Is the CCSD density matrix that of any state? Isocyanophosphaethyne (CNCP) with C2–N at 2.4 Å, (6e, 6o)

The model geometry is linear, with these bond lengths in Å: C1–P 1.55; C1–N 1.30; C2–N 1.19. From there C2–N is set to 2.4 Å, the pieces moving rigidly. H is the Coulomb Hamiltonian of 6 electrons in the 6 natural orbitals of a ¹A₁ CASSCF/cc-pVDZ solution, with 14 inner orbitals (9 a₁, 2 b₁, 3 b₂) kept full. This finite model is defined by its integrals in double precision, and its lower bounds say nothing about the continuum.

Orbitals (C2v labels; main atomic weights):
1 (a₁): σ(C2–N); C2 2s 87%, N 2p 8%
2 (a₁): mixed σ; N 2p 43%, N 2s 30%
3 (b₁): π(C2–N); C2 2p 82%, N 2p 16%
4 (b₁): π*(C–N); N 2p 63%, C2 2p 15%
5 (a₁): C2 2pσ
6 (b₂): C2 2pπ

The determinant Φ with occupations |222000⟩ lies at −470.4806 hartree. E is H's lowest singlet eigenvalue, in millihartree (mEh) from there, and −E will be called the correlation energy. Which positivity conditions do the CCSD moments break, and does that take the CCSD energy below E?

Energy bounds are rounded outwards (lower ones down, upper ones up), and the Hartree–Fock, MP2, CCSD and CCSD(T) energies towards E. The bounds' gaps, and the percentages that follow, come from the printed numbers.

⟨H⟩ is linear in the one- and two-electron density matrices (the moments), so its minimum under conditions that every state obeys is a lower bound, here certified in interval arithmetic. The minimizing moments are called the optimum. With annihilators a, occupations n = a†a and their total N, ⟨B†B⟩ ≥ 0 for any linear combination B of monomials aa (D), a†a† (Q) or a†a (G). For aaa (T1) or a†aa (T2), the three-electron terms cancel in ⟨B†B + BB†⟩ ≥ 0. The moments are spin-invariant, and obey the sum rules ⟨X(N − 6)⟩ = ⟨XS_z⟩ = 0 for X = 1 or a†a.

Full CI (56 ¹A₁ functions) gives a state Ψ with the leading weights |222000⟩ 0.839, |211110⟩ 0.071, |220200⟩ 0.019, |022002⟩ 0.011, |210210⟩ 0.0075, |220020⟩ 0.0068. Another singlet lies only about 32 mEh higher, so an optimum may resemble a mixture of states more than Ψ. Ψ proves E ≤ −95.549 and is numerically exact, so a lower bound's gap to that is its own slack. MP2, CCSD (iterated from the CISD amplitudes) and CCSD(T) are floating-point values for the same H, on the restricted Hartree–Fock solution that Φ relaxes to. Its HOMO–LUMO gap is 0.38 hartree. In mEh from Φ, it lies at −31.766, MP2 at −58.063, CCSD at −92.545 and CCSD(T) at −93.546. Counted from Hartree–Fock, as is usual, the correlation energy would be only 63.783 mEh, and the shares of −E below would be 1.5 times as large.

The CCSD moments are symmetrized matrix elements between its left (Λ) and right states. They obey the sum rules and give its energy, but since the two states differ, squares need not be positive. Like the optima, they are uncertified. In this selection, n with no arrow counts both spins, and S is an orbital's spin.
rounded mean of | Ψ | CCSD | DQG+T1+T2 | DQG
n₁ | 1.946 | 1.947 | 1.944 | 1.922
n₂ | 1.876 | 1.893 | 1.866 | 1.850
n₃ | 1.833 | 1.873 | 1.813 | 1.682
n₄ | 0.156 | 0.113 | 0.169 | 0.272
n₅ | 0.137 | 0.129 | 0.145 | 0.158
n₆ | 0.053 | 0.045 | 0.063 | 0.116
a†₄↑a†₄↓a₃↓a₃↑ | −0.134 | −0.084 | −0.132 | −0.177
a†₆↑a†₆↓a₁↓a₁↑ | −0.115 | −0.116 | −0.112 | −0.106
a†₅↑a†₅↓a₃↓a₃↑ | −0.083 | −0.112 | −0.072 | −0.034
S₂·S₅ | −0.048 | −0.047 | −0.053 | −0.049
S₃·S₄ | −0.047 | −0.050 | −0.052 | −0.073

An eigenvalue is the least value of a condition's mean square over B with coefficients of norm 1. For the CCSD moments:
condition | eigenvalue | its operator B
D | −0.0016 | 0.91 a₄↓a₄↑ − 0.31 a₆↓a₆↑ + 0.21 a₅↓a₅↑ + 0.10 a₃↓a₃↑ + …
Q | −0.0020 | 0.88 a†₃↑a†₃↓ − 0.27 a†₁↑a†₁↓ + 0.20 a†₁↑a†₂↓ − 0.20 a†₁↓a†₂↑ + 0.19 a†₂↑a†₂↓ + …
G | −0.0019 | 0.56 a†₃↑a₅↑ + 0.56 a†₃↓a₅↓ + 0.33 a†₂↑a₄↑ + 0.33 a†₂↓a₄↓ + 0.13 a†₄↑a₅↑ + …
T1 | −0.0012 | 0.87 a₄↓a₄↑a₂↑ + 0.40 a₄↓a₄↑a₁↑ − 0.15 a₅↑a₄↑a₃↓ − 0.13 a₄↓a₃↑a₂↑ + 0.10 a₅↑a₄↓a₃↑ + …
T2 | −0.0046 | 0.51 n₄↑a₃↑ + 0.28 a†₄↓a₄↑a₃↓ − 0.25 a†₂↓a₅↓a₃↑ + 0.23 n₄↓a₃↑ + 0.22 n₅↓a₃↑ + …

CCSD violates D, for example on orbitals 3 [π(C2–N)], 4 [π*(C–N)] and 6 [C2 2pπ]. Take B₁ = a₆↑a₃↑ and B₂ = a₆↑a₄↑.
rounded mean of | Ψ | CCSD
B₁†B₁ = n₃↑n₆↑ | 0.01915 | 0.02038
B₂†B₂ = n₄↑n₆↑ | 0.00198 | 0.00010
B₁†B₂ = n₆↑a†₃↑a₄↑ | −0.00091 | 0.00237
In the last column the cross term's size exceeds the Cauchy–Schwarz limit √(0.02038×0.00010) = 0.00143. For B = B₁ − 6B₂, ⟨B†B⟩ = 0.02038 + 36×0.00010 − 12×0.00237 = −0.00446, against 0.10135 in Ψ.

CCSD violates Q, for example on orbitals 2 [mixed σ], 3 [π(C2–N)], 4 [π*(C–N)] and 5 [C2 2pσ]. Take B₁ = a†₄↑a†₅↑, B₂ = a†₂↑a†₄↑ and B₃ = a†₂↑a†₃↑.
rounded mean of | Ψ | CCSD
B₁†B₁ = (1−n₄↑)(1−n₅↑) = 1 − n₄↑ − n₅↑ + n₄↑n₅↑ | 0.8709 | 0.8901
B₂†B₂ = (1−n₂↑)(1−n₄↑) = 1 − n₂↑ − n₄↑ + n₂↑n₄↑ | 0.0346 | 0.0317
B₃†B₃ = (1−n₂↑)(1−n₃↑) = 1 − n₂↑ − n₃↑ + n₂↑n₃↑ | 0.0173 | 0.0107
B₁†B₂ = (1 − n₄↑)a†₂↑a₅↑ | 0.0001 | 0.0154
B₁†B₃ = a₅↑a₄↑a†₂↑a†₃↑ = a†₂↑a†₃↑a₅↑a₄↑ | −0.0865 | −0.0974
B₂†B₃ = −(1 − n₂↑)a†₃↑a₄↑ | −0.0092 | −0.0051
For B = B₁ + B₂ + 9B₃, the last column gives ⟨B†B⟩ = 0.8901 + 0.0317 + 81×0.0107 + 2×0.0154 − 18×0.0974 − 18×0.0051 = −0.0257, against 0.5844 in Ψ.

CCSD violates G, for example on orbitals 3 [π(C2–N)], 4 [π*(C–N)] and 6 [C2 2pπ]. Take B₁ = a†₆↓a₃↓, B₂ = a†₄↑a₆↑ and B₃ = a†₃↑a₆↑.
rounded mean of | Ψ | CCSD
B₁†B₁ = n₃↓(1−n₆↓) = n₃↓ − n₃↓n₆↓ | 0.89717 | 0.91614
B₂†B₂ = (1−n₄↑)n₆↑ = n₆↑ − n₄↑n₆↑ | 0.02450 | 0.02239
B₃†B₃ = (1−n₃↑)n₆↑ = n₆↑ − n₃↑n₆↑ | 0.00733 | 0.00211
B₁†B₂ = a†₃↓a₆↓a†₄↑a₆↑ = −a†₃↓a†₄↑a₆↓a₆↑ | −0.00198 | −0.00192
B₁†B₃ = a†₃↓a₆↓a†₃↑a₆↑ = a†₃↑a†₃↓a₆↓a₆↑ | −0.06484 | −0.04445
B₂†B₃ = −n₆↑a†₃↑a₄↑ | 0.00091 | −0.00237
For B = B₁ + 2B₂ + 17B₃, the last column gives ⟨B†B⟩ = 0.91614 + 4×0.02239 + 289×0.00211 − 4×0.00192 − 34×0.04445 − 68×0.00237 = −0.06465, against 0.96294 in Ψ.

CCSD violates T1, for example on orbitals 1 [σ(C2–N)], 2 [mixed σ], 3 [π(C2–N)], 4 [π*(C–N)], 5 [C2 2pσ] and 6 [C2 2pπ]. Take B₁ = a₆↑a₅↑a₄↑, B₂ = a₆↑a₃↑a₂↑, B₃ = a₆↑a₄↑a₁↑ and B₄ = a₆↑a₃↑a₁↑ (braces are anticommutators).
rounded mean of | Ψ | CCSD
{B₁†, B₁} = n₄↑n₅↑n₆↑ + (1−n₄↑)(1−n₅↑)(1−n₆↑) = 1 − n₄↑ − n₅↑ − n₆↑ + n₄↑n₅↑ + n₄↑n₆↑ + n₅↑n₆↑ | 0.848193 | 0.867967
{B₂†, B₂} = n₂↑n₃↑n₆↑ + (1−n₂↑)(1−n₃↑)(1−n₆↑) | 0.030813 | 0.027154
{B₃†, B₃} = n₁↑n₄↑n₆↑ + (1−n₁↑)(1−n₄↑)(1−n₆↑) | 0.008730 | 0.008604
{B₄†, B₄} = n₁↑n₃↑n₆↑ + (1−n₁↑)(1−n₃↑)(1−n₆↑) | 0.004383 | 0.004082
{B₁†, B₂} = [n₆↑ + (1−n₆↑)]a†₄↑a†₅↑a₃↑a₂↑ = a†₄↑a†₅↑a₃↑a₂↑ | −0.086477 | −0.097411
{B₁†, B₃} = −[n₄↑n₆↑ − (1−n₄↑)(1−n₆↑)]a†₅↑a₁↑ = (1 − n₄↑ − n₆↑)a†₅↑a₁↑ | 0.000030 | 0.003159
{B₁†, B₄} = [n₆↑ + (1−n₆↑)]a†₄↑a†₅↑a₃↑a₁↑ = a†₄↑a†₅↑a₃↑a₁↑ | −0.013912 | −0.017829
{B₂†, B₃} = [n₆↑ + (1−n₆↑)]a†₂↑a†₃↑a₄↑a₁↑ = a†₂↑a†₃↑a₄↑a₁↑ | −0.003174 | −0.000135
{B₂†, B₄} = [n₃↑n₆↑ − (1−n₃↑)(1−n₆↑)]a†₂↑a₁↑ = −(1 − n₃↑ − n₆↑)a†₂↑a₁↑ | 0.010111 | 0.009738
{B₃†, B₄} = [n₁↑n₆↑ − (1−n₁↑)(1−n₆↑)]a†₄↑a₃↑ = −(1 − n₁↑ − n₆↑)a†₄↑a₃↑ | −0.001381 | −0.000715
For B = B₁ + 13B₂ − 2B₃ − 27B₄, the last column gives ⟨B†B + BB†⟩ = 0.867967 + 169×0.027154 + 4×0.008604 + 729×0.004082 − 26×0.097411 − 4×0.003159 + 54×0.017829 + 52×0.000135 − 702×0.009738 − 108×0.000715 = −0.021645, against 0.706421 in Ψ.

CCSD violates T2, for example on orbitals 3 [π(C2–N)], 4 [π*(C–N)] and 5 [C2 2pσ]. Take B₁ = a†₅↓a₅↑a₄↑ and B₂ = a†₃↓a₄↑a₃↑.
rounded mean of | Ψ | CCSD
{B₁†, B₁} = n₄↑n₅↑(1−n₅↓) + (1−n₄↑)(1−n₅↑)n₅↓ = n₅↓ + n₄↑n₅↑ − n₄↑n₅↓ − n₅↑n₅↓ | 0.02061 | 0.02053
{B₂†, B₂} = n₃↑(1−n₃↓)n₄↑ + (1−n₃↑)n₃↓(1−n₄↑) | 0.00951 | 0.00734
{B₁†, B₂} = −[n₄↑ + (1−n₄↑)]a†₃↓a†₅↑a₅↓a₃↑ = −a†₃↓a†₅↑a₅↓a₃↑ | −0.01237 | −0.01237
In the last column the cross term's size exceeds the Cauchy–Schwarz limit √(0.02053×0.00734) = 0.01228. For B = 3B₁ + 5B₂, ⟨B†B + BB†⟩ = 9×0.02053 + 25×0.00734 − 30×0.01237 = −0.00283, against 0.05214 in Ψ.

The lower bounds L are:
conditions | L | gap over −E | seconds
DQ | −735.658 | 670% | 0.03
DQG | −116.664 | 22% | 0.05
DQG+T1 | −101.458 | 6.2% | 0.08
DQG+T1+T2 | −96.810 | 1.3% | 0.3
Each comes with an identity ⟨H⟩ − L = a sum of squares, which holds for any moments that obey the sum rules. Split by condition, the certificates found give, in mEh:
certificate | moments | D | Q | G | T1 | T2 | rounding | ⟨H⟩ − L
DQ | Ψ | 330.967 | 309.141 | – | – | – | 0.001 | 640.109
DQ | CCSD | 336.883 | 306.231 | – | – | – | −0.001 | 643.113
DQG | Ψ | 1.274 | 4.971 | 14.868 | – | – | 0.002 | 21.115
DQG | CCSD | 2.413 | 5.363 | 16.344 | – | – | −0.001 | 24.119
DQG+T1 | Ψ | 0.080 | 1.808 | 2.303 | 1.718 | – | 0.000 | 5.909
DQG+T1 | CCSD | 0.259 | 1.745 | 3.790 | 3.119 | – | 0.000 | 8.913
DQG+T1+T2 | Ψ | 0.053 | 0.064 | 0.252 | 0.106 | 0.785 | 0.001 | 1.261
DQG+T1+T2 | CCSD | 0.118 | 0.067 | 0.772 | 0.594 | 2.714 | 0.000 | 4.265

CCSD is at least 3.004 mEh above E (about 3.1% of −E), although no state has its moments. CCSD(T) is at least 2.003 mEh above E (about 2.1% of −E). MP2 is at least 37.486 mEh above E (about 39% of −E).